Three lower bounds compared for a quartic-plus-sextic potential in four dimensions

(a) A particle in four dimensions has H = −∇² + V with V = 9r⁶ + r⁴/2 (ħ²/2m = 1). E₀ is its lowest energy. Bound E₀ by a solvable potential, by a factorization and by Temple's inequality.
(b) As in (a), with V = 9r⁶ + 4r⁴.

Bounds are rounded outwards (lower ones down, upper ones up), and energy variances are rounded up. Gaps, percentages and ratios of misses come from the rounded numbers as printed.

(a) The ground state has no node, so work among radial states. Here ∇²ψ = ψ″ + 3ψ′/r, with weight r³.

The harmonic potential V₀ = 9r² has levels eₙ = 3(4n + 4). Since
  V − V₀ + 27/8 = 9r⁶ + r⁴/2 − 9r² + 27/8 = 9r²(r² − 1/2)² + (75/8)(r² − 3/5)² + r⁴/8 ≥ 0
min–max gives E₀ ≥ 12 − 27/8 = 69/8.

For real W(r), integrating ‖ψ′ + Wψ‖² by parts gives H = A†A + U, with A = d/dr + W and U = V + div W − W², where div W = W′ + 3W/r (it is enough to treat ψ that vanish near r = 0). As A†A ≥ 0, E₀ ≥ inf U, and a number lies under U if the difference can be written with no negative term. With W = br³ + ar, U = (9 − b²)r⁶ + (1/2 − 2ab)r⁴ + (6b − a²)r² + 4a, and inf U is largest near a = 2.68 and b = 1.75. For W = 5r³/3 + 8r/3,
  div W = 10r² + 32/3 and W² = 25r⁶/9 + 80r⁴/9 + 64r²/9
  U = 56r⁶/9 − 151r⁴/18 + 26r²/9 + 32/3
  U − 32/3 = 56r⁶/9 − 151r⁴/18 + 26r²/9 = (56/9)r²(r² − 151/224)² + 55r²/896 ≥ 0
so E₀ ≥ 32/3 > 10.66.

Let E₁ be the next level in this sector. The harmonic potential V₀ = 25r² has levels eₙ = 5(4n + 4). Since
  V − V₀ + 125/8 = 9r⁶ + r⁴/2 − 25r² + 125/8 = (r² − 1)²(9r² + 1/2) + 18(r² − 11/12)² ≥ 0
min–max gives E₁ ≥ 40 − 125/8 = 195/8. If E₁ ≥ ρ, then (H − E₀)(H − ρ) ≥ 0, so a state of mean energy η < ρ and variance σ² gives Temple's bounds η − σ²/(ρ − η) ≤ E₀ ≤ η.

For ψ = (1 + 2r²)φ with φ = e^(−3r²), (H − 11)ψ = (18r⁸ + 10r⁶ − 143r⁴/2 + 38r² − 3)φ. Averaging over the normalized φ², ⟨rⁿ⁺²⟩/⟨rⁿ⟩ = (n + 4)/12, so ⟨r²⟩ = 1/3, ⟨r⁴⟩ = 1/6, ⟨r⁶⟩ = 1/9, ⟨r⁸⟩ = 5/54, ⟨r¹⁰⟩ = 5/54, ⟨r¹²⟩ = 35/324, ⟨r¹⁴⟩ = 35/243 and ⟨r¹⁶⟩ = 35/162. Then
  ‖ψ‖² = ⟨4r⁴ + 4r² + 1⟩ = 2/3 + 4/3 + 1 = 3
  (ψ, (H − 11)ψ) = ⟨36r¹⁰ + 38r⁸ − 133r⁶ + 9r⁴/2 + 32r² − 3⟩ = 10/3 + 95/27 − 133/9 + 3/4 + 32/3 − 3 = 53/108
  ‖(H − 11)ψ‖² = ⟨324r¹⁶ + 360r¹⁴ − 2474r¹² − 62r¹⁰ + 23057r⁸/4 − 5494r⁶ + 1873r⁴ − 228r² + 9⟩ = 70 + 1400/27 − 43295/162 − 155/27 + 115285/216 − 5494/9 + 1873/6 − 76 + 9 = 11215/648
so η = 11 + (53/108)/3 = 3617/324 and σ² = (11215/648)/3 − (53/324)² < 5.75. Thus E₀ ≥ 3617/324 − 5.75/(195/8 − 3617/324) > 10.72.

So 10.72 ≤ E₀ ≤ 11.17, a gap of 4.1% of the zero-point energy. Numerically (uncertified) E₀ ≈ 11.083. On the same scale the lower bounds 8.62, 10.66 and 10.72 miss it by 22%, 3.8% and 3.3%, and the upper by 0.78%. Here Temple's inequality comes 0.423/0.363 ≈ 1.2 times closer than the factorization.

(b) The harmonic potential V₀ = 16r² has levels eₙ = 4(4n + 4). Since
  V − V₀ + 25/4 = 9r⁶ + 4r⁴ − 16r² + 25/4 = 9r²(r² − 2/3)² + 16(r² − 5/8)² ≥ 0
min–max gives E₀ ≥ 16 − 25/4 = 39/4.

With W = br³ + ar, U = (9 − b²)r⁶ + (4 − 2ab)r⁴ + (6b − a²)r² + 4a, and inf U is largest near a = 2.98 and b = 1.91. For W = 11r³/6 + 3r,
  div W = 11r² + 12 and W² = 121r⁶/36 + 11r⁴ + 9r²
  U = 203r⁶/36 − 7r⁴ + 2r² + 12
  U − 95/8 = 203r⁶/36 − 7r⁴ + 2r² + 1/8 = (r² − 2/3)²(203r²/36 + 8/189) + (10/21)(r² − 17/36)² ≥ 0
so E₀ ≥ 95/8 > 11.87.

The harmonic potential V₀ = 25r² has levels eₙ = 5(4n + 4). Since
  V − V₀ + 625/48 = 9r⁶ + 4r⁴ − 25r² + 625/48 = (r² − 5/6)²(9r² + 75/4) + r⁴/4 ≥ 0
min–max gives E₁ ≥ 40 − 625/48 = 1295/48 > 26.

For ψ = φ = e^(−5r²/2), (H − 20)ψ = (9r⁶ + 4r⁴ − 25r²)φ. Averaging over the normalized φ², ⟨rⁿ⁺²⟩/⟨rⁿ⟩ = (n + 4)/10, so ⟨r²⟩ = 2/5, ⟨r⁴⟩ = 6/25, ⟨r⁶⟩ = 24/125, ⟨r⁸⟩ = 24/125, ⟨r¹⁰⟩ = 144/625 and ⟨r¹²⟩ = 1008/3125. Then
  (ψ, (H − 20)ψ) = ⟨9r⁶ + 4r⁴ − 25r²⟩ = 216/125 + 24/25 − 10 = −914/125
  ‖(H − 20)ψ‖² = ⟨81r¹² + 72r¹⁰ − 434r⁸ − 200r⁶ + 625r⁴⟩ = 81648/3125 + 10368/625 − 10416/125 − 192/5 + 150 = 221838/3125
so η = 20 − 914/125 = 1586/125 and σ² = 221838/3125 − (914/125)² < 17.6. Thus E₀ ≥ 1586/125 − 17.6/(26 − 1586/125) > 11.36.

So 11.87 ≤ E₀ ≤ 12.69, a gap of 6.7% of the zero-point energy. Numerically (uncertified) E₀ ≈ 12.204. On the same scale the lower bounds 9.75, 11.87 and 11.36 miss it by 20%, 2.7% and 6.9%, and the upper by 4.0%. Here the factorization comes 0.844/0.334 ≈ 2.5 times closer than Temple's inequality.